The best shape of cluster for the attractive Hubbard model on a two-dimensional net with four-rings, 8-rings and five sites per cell at n = 1

Spin-½ electrons move on an infinite two-dimensional lattice with sites A, B, C, D and E in each cell. Each cell's bonds, with the far end's cell offset in brackets, are of three types:
  α: A–B, A–C, B–E, C–E
  β: A–D, D–E
  γ: B–C(1,0), C–B(0,1)
Coordination numbers are 3 for A and E, 4 for B and C, and 2 for D.

  H = −Σ_bonds t T_ij + Σ_sites (U/2) q_i²,

with T_ij = Σ_σ (c†_iσ c_jσ + h.c.) and q_i = n_i − 1. Here t = 1 and U = −6. There is n = 1 electron per site, and e is the ground-state energy per site.

Which of these clusters of six sites gives the highest lower bound on e? Sites are named by position, so B10 is site B of cell (1,0).
  (a) A00 B00 D00 C10 B11 C21
  (b) B00 A10 C10 D10 B11 C21
  (c) A00 B00 C00 A01 B01 D01
  (d) A00 B00 D00 C10 A11 B11
  (e) A00 B00 D00 A10 C10 B11
  (f) A00 B00 C00 D00 A01 B01
  (g) A00 B00 D00 E00 A10 C10
  (h) B00 A10 C10 D10 E10 B11
  (i) A00 B00 C00 D00 E00 B01

Bounds are rounded outwards (lower ones down, upper ones up). Gaps come from the printed numbers.

Averaging a ground state over the lattice's symmetries keeps its energy and gives equivalent terms equal means. The equivalent sites are A ~ E and B ~ C. So if a cluster operator h has the same total coefficient, for each type of term, as one cell of H, then 5e = ⟨h⟩, which is at least the lowest level λ of h over all sectors of particle number and Sᶻ. Particle–hole symmetry makes a chemical potential unnecessary. A cluster's means refer to the lowest state of h, or to a mixture if there are several. A cell has four α bonds, two β bonds and two γ bonds, so with the sites numbered as listed, equal weights are:
cluster | bonds | shape | weight of a bond (α, β, γ) | of a site (A, B, D)
(a) | α 12, β 13, γ 24 45 56 | path | 4, 2, 2/3 | 2, 1/2, 1
(b) | α 23, β 24, γ 13 35 56 | tree | 4, 2, 2/3 | 2, 1/2, 1
(c) | α 12 13 45, β 46, γ 35 | path | 4/3, 2, 2 | 1, 2/3, 1
(d) | α 12 56, β 13, γ 24 46 | path | 2, 2, 1 | 1, 2/3, 1
(e) | α 12 45, β 13, γ 25 56 | tree | 2, 2, 1 | 1, 2/3, 1
(f) | α 12 13 56, β 14, γ 36 | tree | 4/3, 2, 2 | 1, 2/3, 1
(g) | α 12 24 56, β 13 34, γ 26 | 4-ring, two dangling sites | 4/3, 1, 2 | 2/3, 1, 1
(h) | α 23 35, β 24 45, γ 13 36 | 4-ring, two dangling sites | 2, 1, 1 | 1, 2/3, 1
(i) | α 12 13 25 35, β 14 45, γ 36 | three 4-rings, one dangling site | 1, 1, 2 | 1, 2/3, 1

Upper bounds come from trial states. Uncorrelated sites, filled at random so as to minimize just the on-site terms, have energy −3. A BCS state (on-site pair amplitudes up to 0.45) gives e ≤ −3.4826. Separate strips holding 15/16 of the bonds, in matrix-product states of bond dimension 120, give e ≤ −3.5188. A gap is the distance from a lower bound to −3.5188, relative to the energy −3 + 3.5188 = 0.5188 gained over the uncorrelated sites.

N lists the particle numbers in one optimal mixture, with uncertified probabilities.
cluster | equal weights | optimized weights | gap | N | seconds
(a) | −4.2996 | −4.1279 | 117% | 5 (0.078), 6 (0.842), 7 (0.079), others (0.001) | 0.5
(b) | −4.2710 | −4.0352 | 99.5% | 5 (0.09), 6 (0.81), 7 (0.10) | 0.5
(c) | −4.2617 | −4.0774 | 108% | 5 (0.073), 6 (0.854), 7 (0.073) | 0.4
(d) | −4.2451 | −4.1256 | 117% | 5 (0.026), 6 (0.948), 7 (0.026) | 0.4
(e) | −4.1675 | −4.0446 | 101% | 4 (0.37), 5 (0.09), 6 (0.08), 7 (0.09), 8 (0.37) | 0.3
(f) | −4.1263 | −3.9506 | 83% | 5 (0.137), 6 (0.725), 7 (0.134), others (0.004) | 0.4
(g) | −3.9033 | −3.8436 | 63% | 5 (0.03), 6 (0.94), 7 (0.03) | 0.3
(h) | −3.8561 | −3.7111 | 37% | 4 (0.055), 5 (0.056), 6 (0.778), 7 (0.056), 8 (0.055) | 0.2
(i) | −3.9124 | −3.7930 | 53% | 5 (0.074), 6 (0.852), 7 (0.074) | 0.3

Cluster (h) is best either way. More bonds do not settle it: (i) has 7, against 6 in (h). Reweighting helps (b) most, by 0.2358.

The weights of (a) round to
  h = −4 T_12 − 2 T_13 − 1.72 T_24 − 0.28 T_45 − 6 q_1² − 5.56 q_2² − 0.49 q_4² + 0.05 q_5² − 3 q_3².
With 0, 1, 2, … electrons the lowest levels are about −15.00, −15.58, −20.00, −20.18, −20.639, −20.644, −20.644, −20.644, −20.639, −20.18, −20.00, −15.58, −15.00. The proved minimum gives e ≥ −20.6438/5 ≥ −4.1288. A separate certificate, not shown, has less rounded coefficients, and its own minimum over all particle numbers gives −4.1279.

The weights of (i) round to
  h = −0.91(T_12 + T_25)/2 − 3.09(T_13 + T_35)/2 − 2(T_14 + T_45)/2 − 2 T_36 − 6(q_1² + q_5²)/2 + 0.17 q_2² − 5.35 q_3² − 0.82 q_6² − 3 q_4².
The levels are about −15.00, −15.50, −17.99, −18.29, −18.80, −18.963, −18.965, −18.963, −18.80, −18.29, −17.99, −15.50, −15.00. The proved minimum gives e ≥ −18.9650/5 = −3.7930.

For (h), h is the sum over rows of the coefficient times the average of the operators.
operators | equal share | mean at equal shares (uncertified) | optimized coefficient, rounded
q_i² on B and C, total −6:
  q_1², q_6² | 2/3 | 0.94 | 0
  q_3² | 1/3 | 0.68 | −6
The terms that leave no choice add −4(T_23 + T_35)/2 − 2(T_24 + T_45)/2 − 2(T_13 + T_36)/2 − 6(q_2² + q_5²)/2 − 3 q_4².
The levels are about −15.00, −15.52, −18.08, −18.08, −18.555, −18.555, −18.555, −18.555, −18.555, −18.08, −18.08, −15.52, −15.00. The proved minimum gives e ≥ −18.5554/5 ≥ −3.7111. Equal weights let ⟨q_1²⟩ exceed ⟨q_3²⟩ by 0.26, and the optimum brings both to about 0.77.

The gap 0.1923 of (h) splits among the terms of H by the difference of their uncertified means:
term | coefficient per site | mean in the bound | in the best trial state | part of the gap
T_ij on α bonds | −0.8 | 0.8190 | 0.5387 | 0.224
T_ij on β bonds | −0.4 | 0.6275 | 0.6503 | −0.009
T_ij on γ bonds | −0.4 | 0.7541 | 0.4936 | 0.104
q_i² on A and E | −1.2 | 0.8618 | 0.8829 | −0.025
q_i² on B and C | −1.2 | 0.7741 | 0.8554 | −0.098
q_i² on D | −0.6 | 0.9001 | 0.9074 | −0.004

Two shapes can share H, each adding its own λ. Pairing (h) with (i) gives −3.6791, and pairing it with (a), (b), (c), (d), (e), (f) or (g) gains nothing at this precision.

Result: −3.6791 ≤ e ≤ −3.5188, a gap of 31%. The lower bound comes from pairing (h) with (i), by a separate certificate that is not shown. The best mean-field energy found, −3.4826, is too high by 0.0362 to 0.1965.

With U tripled, the optimized bounds become (a) −9.4701, (b) −9.4191, (c) −9.4441, (d) −9.4690, (e) −9.4279, (f) −9.3723, (g) −9.3388, (h) −9.2757 and (i) −9.3151, so the lead is unchanged.